Two-sided bounds for a Dirac particle in the Deutsch potential

In the continuum in three dimensions (ħ = c = 1, unit mass), the radial Dirac equations are G′ + κG/r = (1 + E − V)F and F′ − κF/r = (1 − E + V)G, with V = −0.4(1 − e^(−4r))/r. Bound the lowest level above −1 for κ = −1 (1s1/2), κ = −2 (2p3/2) and κ = 1 (2p1/2). Errors are relative to the binding energy 1 − E.

Bounds are rounded outwards (lower ones down, upper ones up). Errors come from the printed numbers.

Eliminating F shows that Q = ∫[(G′ + κG/r)²/(1 + E − V) + (1 − E + V)G²] dr vanishes on an eigenfunction. Its denominator is positive for E > −1, as V ≤ 0. Completing the square with any guess y(r) for −F/G gives Q ≥ ∫(1 + y²)(L − E)G² dr, where L = V + (1 − y² + y′ − 2κy/r)/(1 + y²). So E ≥ inf L. Since Q falls as E rises, any G with Q < 0 at a trial energy under 1 puts a level below it (Talman's minimax). Averages are taken in G². From a simple start, and with coefficients from convex optimization, each step adds the term that does best and can be rounded and proved in interval arithmetic, with near ties going to the shorter formula. A few of the others, picked by rank, are compared with it, using unrounded and uncertified optima. The tables give L at a few radii, the lower bound's error, and the time to round and prove it. Errors are measured from the middle of a validated node count's interval.

Take κ = −1 (1s1/2). As V ≥ −0.4/r, E ≥ √(1 − 0.4²) ≥ 0.9165 (6.6%).
1. With y = 0.208, L = V + (0.956736 + 0.416/r)/1.043264 ≥ 0.9165, tightest at r ≈ 2.0.
2. Adding r/√(1 + r²) removes 64% of the error. That gain would be 78% as large with e^(−2r) and 5.6% with r e^(−0.1r). With y = 0.13 + 0.073r/√(1 + r²), y′ + 2y/r = 0.26/r + 0.073(3 + 2r²)/(1 + r²)^(3/2) and L ≥ 0.9198, tightest at r ≈ 0.89 and 5.3.
3. Adding r/√(0.25 + r²) removes 82% of the error. That gain would be 78% as large with r e^(−5r) and 8.7% with r/(0.5 + r). With y = 0.025 + 0.052r/√(1 + r²) + 0.1219r/√(0.25 + r²), y′ + 2y/r = 0.05/r + 0.052(3 + 2r²)/(1 + r²)^(3/2) + 0.2438(3 + 8r²)/(1 + 4r²)^(3/2) and L ≥ 0.92132, tightest at r ≈ 3.0.
4. Adding r e^(−0.5r) removes 73% of the error. That gain would be 89% as large with r/(4 + r²) and 59% with r/(0.5 + r). With y = 0.023 + 0.0513r/√(1 + r²) + 0.1264r/√(0.25 + r²) − 0.00235r e^(−0.5r), y′ + 2y/r = 0.046/r + 0.0513(3 + 2r²)/(1 + r²)^(3/2) + 0.2528(3 + 8r²)/(1 + 4r²)^(3/2) + 0.001175(r − 6)e^(−0.5r) and L ≥ 0.921566, tightest at r ≈ 0.97 and 2.8.
A node count gives 0.9216555 < E < 0.9216556.
step | L(0.6) | L(1.7) | L(3.4) | L(6) | L(10) | error | time
1 | 0.9755 | 0.9166 | 0.9167 | 0.9169 | 0.9169 | 6.6% | 20 ms
2 | 0.9272 | 0.9212 | 0.9201 | 0.9199 | 0.9201 | 2.4% | 90 ms
3 | 0.92179 | 0.92172 | 0.92134 | 0.92185 | 0.92246 | 0.43% | 0.2 s
4 | 0.922607 | 0.921681 | 0.921580 | 0.921599 | 0.921605 | 0.11% | 0.4 s
G = r e^(−0.4r) has ⟨V⟩ = −7/45 ≈ −0.15555556 and ⟨0.4²/(1.921697 − V)⟩ ≈ 0.07725200, whose sum is below −0.078303, so E ≤ 0.921697 (0.053%). G = r^1.02 e^(−0.405r) has ⟨V⟩ ≈ −0.15462934 and ⟨(0.02/r − 0.405)²/(1.921678 − V)⟩ ≈ 0.07630661, whose sum is below −0.078322, so E ≤ 0.921678 (0.029%). The Schrödinger equation gives about 0.92384, rest mass included, which these bounds exclude even without the node count.

Take κ = −2 (2p3/2). As V ≥ −0.4/r, E ≥ √(1 − (0.4/2)²) ≥ 0.9797958 (0.017%).
1. With y = 0.101021, y′ + 4y/r = 0.404084/r and L ≥ 0.9797957, tightest at r = ∞.
A node count gives 0.979799220 < E < 0.979799221.
step | L(3) | L(6.8) | L(11) | L(18) | L(30) | error | time
1 | 0.9797972 | 0.9797960 | 0.9797959 | 0.9797958 | 0.9797958 | 0.017% | 10 ms
G = r² e^(−0.2r) has ⟨V⟩ = −2928/73205 ≈ −0.039997268 and ⟨0.2²/(1.9798091 − V)⟩ ≈ 0.019806367, whose sum is below −0.0201909, so E ≤ 0.9798091 (0.049%). G = r^1.97 e^(−0.201r) has ⟨V⟩ ≈ −0.0408089059 and ⟨(0.03/r + 0.201)²/(1.9797994 − V)⟩ ≈ 0.0206082593, whose sum is below −0.0202006, so E ≤ 0.9797994 (0.00089%).

Take κ = 1 (2p1/2).
1. With y = −0.84/r + 0.05, y′ − 2y/r = 2.52/r² − 0.1/r and L ≥ 0.9699, tightest at r ≈ 6.6.
2. Adding r/(0.5 + r) removes 99.7% of the error. That gain would be 97% as large with 1/(1 + r). With y = −0.546/r − 1.7985 + 1.90171r/(0.5 + r), y′ − 2y/r = 1.638/r² + 3.597/r − 3.80342(1 + 4r)/(1 + 2r)² and L ≥ 0.978918, tightest at r ≈ 1.2, 7.7 and ∞.
3. Adding e^(−r) removes 49% of the error. That gain would be 93% as large with r/√(25 + r²). With y = −0.567/r − 1.7545 + 1.85768r/(0.5 + r) + 0.0102e^(−r), y′ − 2y/r = 1.701/r² + 3.509/r − 3.71536(1 + 4r)/(1 + 2r)² − 0.0102(2 + r)e^(−r)/r and L ≥ 0.978931, tightest at r ≈ 1.1, 12 and ∞.
A node count gives 0.97894452 < E < 0.97894453.
step | L(3) | L(6.3) | L(11) | L(17) | L(30) | error | time
1 | 1.0005 | 0.9700 | 0.9740 | 0.9793 | 0.9852 | 43% | 60 ms
2 | 0.979135 | 0.978922 | 0.978924 | 0.978931 | 0.978933 | 0.13% | 0.3 s
3 | 0.978992 | 0.978937 | 0.978932 | 0.978933 | 0.978935 | 0.064% | 0.3 s
G = r² e^(−0.22r) has ⟨V⟩ ≈ −0.04399576 and ⟨(3/r − 0.22)²/(1.979005 − V)⟩ ≈ 0.02300025, whose sum is below −0.020995, so E ≤ 0.979005 (0.29%). G = r^1.84 e^(−0.2r) has ⟨V⟩ ≈ −0.043471864 and ⟨(2.84/r − 0.2)²/(1.9789465 − V)⟩ ≈ 0.022418317, whose sum is below −0.0210535, so E ≤ 0.9789465 (0.0094%).

Without the node counts, the best bounds above put E(−2) − E(−1) between 0.05811 and 0.05824, and E(1) − E(−2) between −0.000869 and −0.000849, which fixes the sign of this spin–orbit splitting.